Delsarte–Yudin bounds for 40 pure states on ℂP² with the Riesz repulsion 1/r⁶

N = 40 pure states of a system with 3 levels act as classical particles. Unit vectors x and y have the distance r = √(1 − |⟨x,y⟩|²). The energy E sums 1/r⁶ over all 780 pairs, and E₀ is its minimum.

Bounds are rounded outwards (lower ones down, upper ones up). Gaps come from the printed bounds.

With t = |⟨x,y⟩|², a pair has f(t) = 1/(1 − t)³. The zonal polynomials of ℂP² are P₁ = (3t − 1)/2, P₂ = (10t² − 8t + 1)/3, P₃ = (35t³ − 45t² + 15t − 1)/4, P₄ = (126t⁴ − 224t³ + 126t² − 24t + 1)/5, P₅ = (462t⁵ − 1050t⁴ + 840t³ − 280t² + 35t − 1)/6, … By the addition theorem, each structure factor S_k = 1 + (1/20) Σ_pairs P_k(t) is a sum of squares. For h = Σ c_k P_k,
E = 800 c₀ − 20 h(1) + Σ_pairs (f − h) + 20 Σ_(k≥1) c_k S_k,
so E₀ ≥ 800 c₀ − 20 h(1) if h ≤ f and c₁, c₂, … ≥ 0.

Where should h touch f? The uniform moments are ⟨t^j⟩ = 1/3, 1/6, 1/10, 1/15, 1/21, … If S₁ to S_m vanished, a particle's 39 partners would have Σ t^j = 40⟨t^j⟩ − 1 = 37/3, 17/3, 3, 5/3, 19/21, … up to j = m. Rule m, the Gauss or Radau quadrature for these sums, puts w partners at each root t of a polynomial. As f's derivatives are nonnegative, its Hermite interpolant there is an h ≤ f. Each has c_k ≥ 0, and proves E₀ ≥ 20 Σ w f. The last column is the rule's own 1 + Σ w P_(m+1)(t), which no real configuration can make negative. All entries are calculated from the unrounded t and w.
m | polynomial | t (w) | f(t) | lower bound | S_(m+1)
1 | 117t − 37 | 0.316 (39) | 3.128 | 2439 | −5.9
2 | t(37t − 17) | 0 (12.16), 17/37 (26.84) | 1.000, 6.332 | 3642 | −3.5
3 | 155t² − 106t + 11 | 0.128 (21.84), 0.556 (17.16) | 1.506, 11.45 | 4587 | −0.43
4 | t(11t² − 8t + 1) | 0 (2.67), 0.160 (20.33), 0.567 (16.01) | 1.000, 1.689, 12.31 | 4680 | 2.7
At m = 5, 7t³ + 9t² − 9t + 1 has a root outside (0, 1). Rule 4 has S₆ = 1.8, S₇ = −0.97, S₈ = 1.7, S₉ = 1.0, S₁₀ = 1.4.

For an explicit h of degree 4, round the nodes to 0, 0.15, 0.15, 0.55, 0.55 (doubled where h is tangent). Calculated unrounded and shown to 4 decimals, f's divided differences are
order 0: 1, 1.6283, 1.6283, 10.9739, 10.9739
order 1: 4.1889, 5.7471, 23.364, 73.1596
order 2: 10.3878, 44.0424, 124.4889
order 3: 61.1901, 201.1164
order 4: 254.4113
h = 1 + 4.1889t + 10.3878t(t − 0.15) + 61.1901t(t − 0.15)² + 254.4113t(t − 0.15)²(t − 0.55)
= 1 + 0.8592t + 39.7329t² − 155.0595t³ + 254.4113t⁴
= 9.3633 + 37.2747 P₁ + 50.2413 P₂ + 33.9688 P₃ + 10.0957 P₄.
Here f − h = t(t − 0.15)²(t − 0.55)² f⁽⁵⁾(ξ)/120 ≥ 0, h(1) = 140.944 and E₀ ≥ 4671.

Rule 4 violates S₇ ≥ 0. Linear programs go further, with h ≤ f proved in interval arithmetic.
degree | k > 4 held at S_k ≈ 0 | nearest shells t (w) with w ≥ 0.01, uncertified | lower bound | next S_k ≤ −0.002 (k ≤ 18) | seconds
7 | 7 | 0.066 (8.69), 0.195 (14.67), 0.569 (15.65) | 4695 | – | 0.06

The best of 1000 numerical descents has, numerically, 9 kinds of site, with t from 0.004 to 0.642. Its verified energy gives 4695 ≤ E₀ ≤ 4823. Relative to the upper bound, the gap is 49% at degree 1, 24% at 2, 4.9% at 3, 3.0% at 4 and 2.7% at 7.

Of the remaining gap of 128, Σ (f − h) supplies 44.1% (all shares are uncertified, and from unrounded values). Here the trial's pairs are assigned to the relaxed optimum's nearest shell in t:
r | partners, relaxed | partners, trial | share of gap
0.656 | 15.6 | 15.3 | 35.3%
0.897 | 14.7 | 11.4 | 7.2%
0.967 | 8.69 | 12.3 | 1.6%
The S_k supply 55.9%. Forbidding P_k at degree 7 adds the last column to the relative gap. A 0 means zero within the solvers' tolerance.
k | c_k | relaxed S_k | trial S_k | share of gap | loss
1 | 39.9 | 0 | 0.00010 | 0.1% | 76%
2 | 55.5 | 0 | 0.0054 | 4.7% | 42%
3 | 39.6 | 0 | 0.016 | 10.0% | 21%
4 | 12.8 | 0 | 0.17 | 34.1% | 1.6%
5 | 0 | 2.8 | 2.6 | 0% | 0
6 | 0 | 1.2 | 1.0 | 0% | 0
7 | 1.16 | 0 | 0.38 | 7.0% | 0.31%

No slack term can exceed the gap, so a ground state has every r ≥ 0.41 (by interval bounds on the last f − h; the trial's least is 0.598) and S₁ ≤ 128/(20c₁) ≤ 0.17.